Choosing N-representability conditions beyond P, Q and G: 10 electrons in 7 orbitals of the triplet [CH]=N[O]

The triplet CHNO (SMILES [CH]=N[O]). It lies in the xy plane. Bond lengths in Å: C–N, N–O 1.24. We keep 10 electrons in 7 localized ROHF/cc-pVDZ orbitals of the triplet, and freeze the other 12. Filled in the mean field: 1 = s(O), 2 = π(N–O), 3 = pz(O), 4 = πz(C–N). Half filled: 5 = π*(N–O), 6 = sp(C). Empty: 7 = πz*(C–N).

H = Σ h_pq E_pq + ½ Σ (pq|rs)(E_pq E_rs − δ_qr E_ps), where E_pq = a_p†a_q + b_p†b_q, and a and b annihilate up and down electrons. Our bounds are for this finite model, defined by these rounded integrals, with h_pq = h_qp, (pq|rs) = (qp|rs) = (rs|pq) and all others zero. Repulsion integrals under 10 were replaced by their mean field. All energies are in millihartree.
h11 = −5342, h22 = −4428, h33 = −4949, h44 = −3806, h55 = −4786, h66 = −3066, h77 = −3546, h12 = 71, h15 = 5, h16 = 25, h25 = 356, h26 = 255, h34 = −227, h37 = −308, h47 = 553, h56 = −82
(11|11) = 877, (11|22) = 383, (11|33) = 724, (11|44) = 267, (11|55) = 680, (11|66) = 212, (11|77) = 301, (22|22) = 592, (22|33) = 417, (22|44) = 457, (22|55) = 470, (22|66) = 336, (22|77) = 460, (33|33) = 749, (33|44) = 311, (33|55) = 636, (33|66) = 239, (33|77) = 342, (44|44) = 520, (44|55) = 337, (44|66) = 414, (44|77) = 508, (55|55) = 671, (55|66) = 259, (55|77) = 361, (66|66) = 580, (66|77) = 436, (77|77) = 527
(12|12) = 19, (13|13) = 120, (15|15) = 112, (17|17) = 12, (23|23) = 10, (24|24) = 23, (25|25) = 116, (26|26) = 39, (27|27) = 23, (34|34) = 11, (35|35) = 31, (37|37) = 44, (46|46) = 18, (47|47) = 150, (67|67) = 29
(11|16) = −35, (11|25) = −159, (11|26) = −47, (11|34) = 13, (11|37) = 127, (11|47) = −61, (11|56) = 24, (22|25) = 76, (22|26) = −68, (22|34) = 29, (22|47) = −127, (22|56) = −21, (33|12) = −11, (33|16) = −13, (33|25) = −127, (33|26) = −49, (33|34) = 23, (33|37) = 115, (33|47) = −72, (33|56) = 18, (44|16) = 14, (44|25) = 71, (44|37) = −47, (44|47) = −45, (55|16) = −12, (55|25) = −107, (55|26) = −56, (55|34) = 21, (55|37) = 82, (55|47) = −80, (55|56) = 13, (66|16) = 19, (66|25) = 43, (66|26) = 62, (66|34) = −22, (66|37) = −46, (66|47) = 80, (77|16) = 13, (77|25) = 62, (77|37) = −42, (77|47) = −33
(12|15) = −43, (13|17) = 37, (15|25) = −10, (23|35) = −13, (24|27) = −19, (24|57) = −10, (24|67) = 13, (25|37) = −50, (25|47) = −29, (25|56) = −24, (26|34) = −14, (26|37) = −12, (26|47) = 56, (27|57) = 10, (34|47) = −35, (37|47) = −10, (46|67) = 16, (47|56) = 14

How cheaply can we bound the energy E of the lowest triplet to within 1? The variational 2-RDM (two-electron reduced density matrix) lower bound, or bootstrap, is a semidefinite program. Its unknowns are the one- and two-body moments (expectation values), and it minimizes ⟨H⟩ under conditions that the true state meets. The moments that it finds, the minimizer, need not be those of any state. They can be taken real, and averaged over spin rotations and the changes of orbitals' signs that leave H unchanged. For an open shell, averaging over rotations makes the program smaller but the bound weaker. We start with the sum rules ⟨N⟩ = 10, ⟨E_pq N⟩ = 10⟨E_pq⟩ and ⟨S²⟩ = 2, and with ⟨O†O⟩ ≥ 0 for every O that removes two electrons (the P condition), adds two (Q) or moves one (G). At each step we try further conditions, going on to larger ones, up to a limit, if none gains much. We shortlist them by their results, and from that list keep the cheapest that meets the target, or else the cheapest that gains at least three quarters as much as the best.

For orbital 1, say, α1 = a1†a1, β1 = b1†b1, α1′ = 1 − α1, n1 = E11, m1 = 2 − n1, q1 = n1 − 1, S1 is its spin, and z1, s1 and d1 project on zero, single and double occupation. A configuration lists the number of electrons in each orbital. The upper bound comes from a trial state, here the lowest triplet eigenvector, at −25752.59. Its main configurations, with their weights rounded down, are 2222110 92.5%, 2220112 3.0%, 2112211 1.6%, 2121121 0.70%, 2221111 0.61%, 2211112 0.36%. Numbers are computed in floating point unless they are called proved. Proved bounds are rounded outwards. Unproved energies and gains can be off by 1 in their last digit, as we round them so that they add up. Working uses the printed numbers, an expectation value given without working uses the unrounded moments, and a 0 may be a small number rounded.

Step 1. P, Q and G give −25764.86, which leaves a gap of 12.27. We show a few of the moments, rounded, in units of 10⁻³. We mostly pick ones that differ a lot from the trial state's, or that a test below depends on.
moment | meaning | trial state | minimizer
d7 | πz*(C–N) doubly occupied | 37 | 56
q5 | excess electrons in π*(N–O) | 20 | 83
s5 | π*(N–O) singly occupied | 980 | 914
z4 | πz(C–N) empty | 30 | 38
m3q5 | holes in pz(O) times excess electrons in π*(N–O) | 18 | 69
S4·S5 | spin correlation of πz(C–N) and π*(N–O) | 1 | 20
E73 | an electron from pz(O) to πz*(C–N) | −58 | −87
Against the trial state, the minimizer changes the terms of H that move no electrons by +34.9. Among the others, it saves most on moving an electron from pz(O) to πz*(C–N) (−7.0), then an electron from pz(O) to πz(C–N) (−6.3), then two electrons from π(N–O) and πz(C–N) to sp(C) and πz*(C–N) (−5.7).

To find the numbered tests, we scan thousands of simple inequalities at the minimizer, and pick a few that it breaks, favouring short ones with a large estimated gain.

(1) The spin of π*(N–O) can couple to πz(C–N) only while that holds one electron, and S4·S5 is −¾ in a singlet and ¼ in a triplet. So S4·S5 ≤ ¼ s4.
⟨¼ s4 − S4·S5⟩ = ¼(44) − 20 = −9, which is impossible. The trial state gives 3.7.

(2) X = α5 + β7 − β3′ − α7 takes integer values, so X(X − 1) ≥ 0.
⟨½X(X − 1)⟩ = ⟨β3′ + α7 − β3′α5 + β3′α7 − β3′β7 − α5α7 + α5β7 − α7β7⟩ = 44 + 72 − 41 + 10 − 29 − 57 + 45 − 56 = −12, which is impossible. The trial state gives 9.2. Mixing in 12/21.2 ≈ 57% of the trial state would repair it, so alone it can close at most that much of the gap.

Erdahl's T1 condition is ⟨O†O + OO†⟩ ≥ 0 for any sum O of products of three annihilators. The three-body terms cancel. Braces limit O to some orbitals. Three sets in braces give the orbitals for each of O's three factors. Doublet or quartet limits O to that spin. We can ask that a few orbitals have a positive reduced density matrix, with only the electron numbers and spins that the other orbitals can complete. Its higher moments are new unknowns, shared with any other condition on those orbitals.
A condition's cost is its number of Lagrange multipliers: one for an equation or inequality, and r(r + 1)/2 for each spin block with r rows, which makes 3724 for P, Q and G. Its least eigenvalue is that of its matrix at the current minimizer, in the moments' units, with a row for each distinct product of operators. Its gain is the rise in the bound when we add it and solve again. A density matrix has a row for each allowed state. Higher moments are chosen to make the least eigenvalue as large as possible, even where kept conditions share them.
To search for good orbitals for a type of condition, we estimate the gains of many choices, solve with up to three of the most promising, and list the best. Other candidates may just take the orbitals of a numbered test. In all we solve with 13 conditions, and list 8.
condition | cost | least eigenvalue | gain
(2) alone | 1 | – | 0.58
density matrix of {4,5} | 14 | −4.7 | 0.33
(1) for every choice of orbitals | 42 | – | 0.58
density matrix of {3,5,7} | 77 | −2.2 | 0.97
doublet T1 on {4,7}{5,6}{3,4,7} | 136 | −24 | 2.31
quartet T1 on {2,3,4,5,6,7} | 210 | −5.0 | 0.25
T1 on {3,4,6,7} | 220 | −18 | 1.76
density matrices of {3,5,7}, {4,5,7} and {4,6,7} | 231 | −3.2 | 3.80
We keep the density matrices of {3,5,7}, {4,5,7} and {4,6,7}, and the gap falls to 8.47.

Step 2. The unit is now 10⁻⁴.
moment | meaning | trial state | minimizer
q5 | excess electrons in π*(N–O) | 197 | 893
s5 | π*(N–O) singly occupied | 9800 | 9094
m3n7 | holes in pz(O) times electrons in πz*(C–N) | 363 | 693
m4n7 | holes in πz(C–N) times electrons in πz*(C–N) | 1441 | 1663
E43 | an electron from pz(O) to πz(C–N) | 202 | 563

(3) X = m3 + m4 − n7, or 4 less the electrons in pz(O), πz(C–N) and πz*(C–N), takes integer values, so X² ≥ X.
⟨X⟩ = ⟨m3 + m4 − n7⟩ = 952 + 1130 − 1345 = 737
⟨X²⟩ = ⟨m3 + m4 + n7 + 2 z3 + 2 z4 + 2 d7 + 2 m3m4 − 2 m3n7 − 2 m4n7⟩ = 952 + 1130 + 1345 + 2(30) + 2(305) + 2(398) + 2(175) − 2(693) − 2(1663) = 531
⟨½X(X − 1)⟩ = ½(531) − ½(737) = −103, which is impossible. The trial state gives 17.8.

T2 is like T1, but for products of a creator followed by two annihilators. The Brillouin conditions are ⟨[H, E_pq]⟩ = 0, which holds in any eigenstate.
We solve with 24 conditions, and list 12. From a long list like this one we also drop some at random, but never the best of all.
condition | cost | least eigenvalue | gain
Brillouin conditions | 21 | – | 0.03
density matrix of {3,4,7} | 77 | −5.7 | 0.77
doublet T1 on {4,7}{5,6}{3,4,7} | 136 | −44 | 0.09
T1 on {3,4,6,7} | 220 | −33 | 0.20
density matrices of {1,2,3}, {2,5,6} and {5,6,7} | 231 | −8.0 | 0.62
quartet T1 | 630 | −9.0 | 0.01
T1 on {2,3,4,6,7} | 875 | −70 | 0.70
quartet T2 on {3,4,6,7}†{2,4,5,6,7}{3,4,5,6,7} | 1830 | −35 | 0.43
T1 on {2,5,6}{2,4,6,7}{3,4,5,6,7} | 1901 | −90 | 1.05
T1 on {2,4,6,7}{3,4,5,7}{2,3,5,6,7} | 2421 | −86 | 1.40
T1 on {2,3,4,5,6,7} | 2695 | −94 | 1.50
T2 on {2,3,4,5,6,7}†{3,4,7}{3,6,7} | 4236 | −146 | 1.85
The last addition has cut the gain of doublet T1 on {4,7}{5,6}{3,4,7} from 2.31 to 0.09. We keep T1 on {2,4,6,7}{3,4,5,7}{2,3,5,6,7}, and the gap falls to 7.07.

Step 3.
moment | meaning | trial state | minimizer
q5 | excess electrons in π*(N–O) | 197 | 730
s5 | π*(N–O) singly occupied | 9800 | 9261
m2q5 | holes in π(N–O) times excess electrons in π*(N–O) | 194 | 361
m4n7 | holes in πz(C–N) times electrons in πz*(C–N) | 1441 | 1683
E43 | an electron from pz(O) to πz(C–N) | 202 | 472

(4) X = m1 + q5 + q6 − m2 takes integer values, so X² ≥ X.
⟨X⟩ = ⟨m1 + q5 + q6 − m2⟩ = 6 + 730 + 235 − 389 = 582
⟨X²⟩ = ⟨2 + m1 + m2 + 2 z1 + 2 z2 − s5 − s6 − 2 m1m2 + 2 m1q5 + 2 m1q6 − 2 m2q5 − 2 m2q6 + 2 q5q6⟩ = 20000 + 6 + 389 + 2(1) + 2(11) − 9261 − 9729 − 2(0) + 2(6) + 2(2) − 2(361) − 2(172) + 2(11) = 401
⟨½X(X − 1)⟩ = ½(401) − ½(582) = −90.5, which is impossible. The trial state gives 19.8. So alone it can close at most 90.5/110.3 ≈ 82% of the gap.

(5) X = α3′ + α4′ + β4′ − α7 takes integer values, so X(X − 1) ≥ 0.
⟨½X(X − 1)⟩ = ⟨α7 + α3′α4′ + α3′β4′ − α3′α7 + α4′β4′ − α4′α7 − β4′α7⟩ = 650 + 47 + 55 − 242 + 309 − 443 − 398 = −22, which is impossible. The trial state gives 9.8. So alone it can close at most 22/31.8 ≈ 69% of the gap.

We solve with 12 conditions, and list 10.
condition | cost | least eigenvalue | gain
(4) alone | 1 | – | 0.18
(5) alone | 1 | – | 0.02
Brillouin conditions | 21 | – | 0.01
density matrix of {1,2,5,6} | 427 | −3.1 | 0.42
quartet T1 | 630 | 9.7 | 0.00
density matrices of {2,4,5,6} and {3,4,6,7} | 854 | −3.6 | 2.60
T1 on {2,4,5,6,7} | 875 | −20 | 0.03
doublet T1 on {2,6,7}{3,4,5,6,7}{1,2,3,4,5,7} | 3916 | −27 | 0.08
quartet T2 on {2,3,4,6,7}†{1,3,4,5,6,7}{2,3,4,5,6,7} | 5565 | −31 | 0.31
all of T1 | 6958 | −28 | 0.12
We keep the density matrices of {2,4,5,6} and {3,4,6,7}, and the gap falls to 4.47.

Step 4.
moment | meaning | trial state | minimizer
m3 | holes in pz(O) | 282 | 507
q5 | excess electrons in π*(N–O) | 197 | 396
s5 | π*(N–O) singly occupied | 9800 | 9594
E43 | an electron from pz(O) to πz(C–N) | 202 | 326
E62E74 | electrons from π(N–O) to sp(C) and from πz(C–N) to πz*(C–N) | −1138 | −1526
Against the trial state, the minimizer changes the terms of H that move no electrons by +13.3. Among the others, it saves most on moving two electrons from π(N–O) and πz(C–N) to sp(C) and πz*(C–N) (−4.3), then an electron from pz(O) to πz(C–N) (−2.6), then an electron from πz(C–N) to πz*(C–N) (−2.2).

T2′ extends T2 by letting each of its two squares add its own single annihilators, on any of the same orbitals, to O. Three-positivity is ⟨O†O⟩ ≥ 0 for every O with terms of degree one and three, with the three-body moments as new unknowns.
We solve with 8 conditions, and list 7.
condition | cost | least eigenvalue | gain
density matrices of {1,2,3}, {1,2,4}, {1,2,5} and {1,5,6} | 308 | −0.04 | 0.00
density matrix of {1,2,5,6} | 427 | −0.05 | 0.04
quartet T1 | 630 | 34 | 0.00
quartet T2 on {3,4,5,6,7}†{1,3,4,5,6,7}{2,3,4,5,6,7} | 5565 | −14 | 0.12
three-positivity on {2,4,6,7} | 5732 | −11 | 0.51
all of T1 | 6958 | −8.9 | 0.08
all of T2′ | 74781 | −146 | 3.84
We keep all of T2′, and the gap falls to 0.63.

These four additions cost 78287, and meet the target. Leaving out each addition in turn would lose 0.00, 0.00, 0.33 and 3.84. So T1 on {2,4,6,7}{3,4,5,7}{2,3,5,6,7}, the costliest that the target can spare, could now be dropped, which would save 2421 and leave a gap of 0.63. For comparison, P, Q and G would leave 7.78 with all of T1 at a cost of 6958, or 1.00 with all of T2′ at a cost of 74781.

For the member of the multiplet with Sz = S, which S₊ annihilates, instead of the average over rotations, P, Q and G alone would cost 10675 and leave an energy gap of 3.72.

For the conditions that we kept, the Lagrange multipliers write H as a constant plus terms with nonnegative expectation values (a sum-of-squares certificate, too long to print). Rounding them and the trial state, checking in exact arithmetic and rounding the result outwards proves −25753.22 ≤ E ≤ −25752.58.
Evaluating the certificate in the trial state shows where the remaining gap is, rounded so as to add up: 0.04 in Q, 0.04 in T1 on {2,4,6,7}{3,4,5,7}{2,3,5,6,7}, 0.06 in the density matrices of {2,4,5,6} and {3,4,6,7} and 0.49 in all of T2′. The other conditions have under 0.01 each.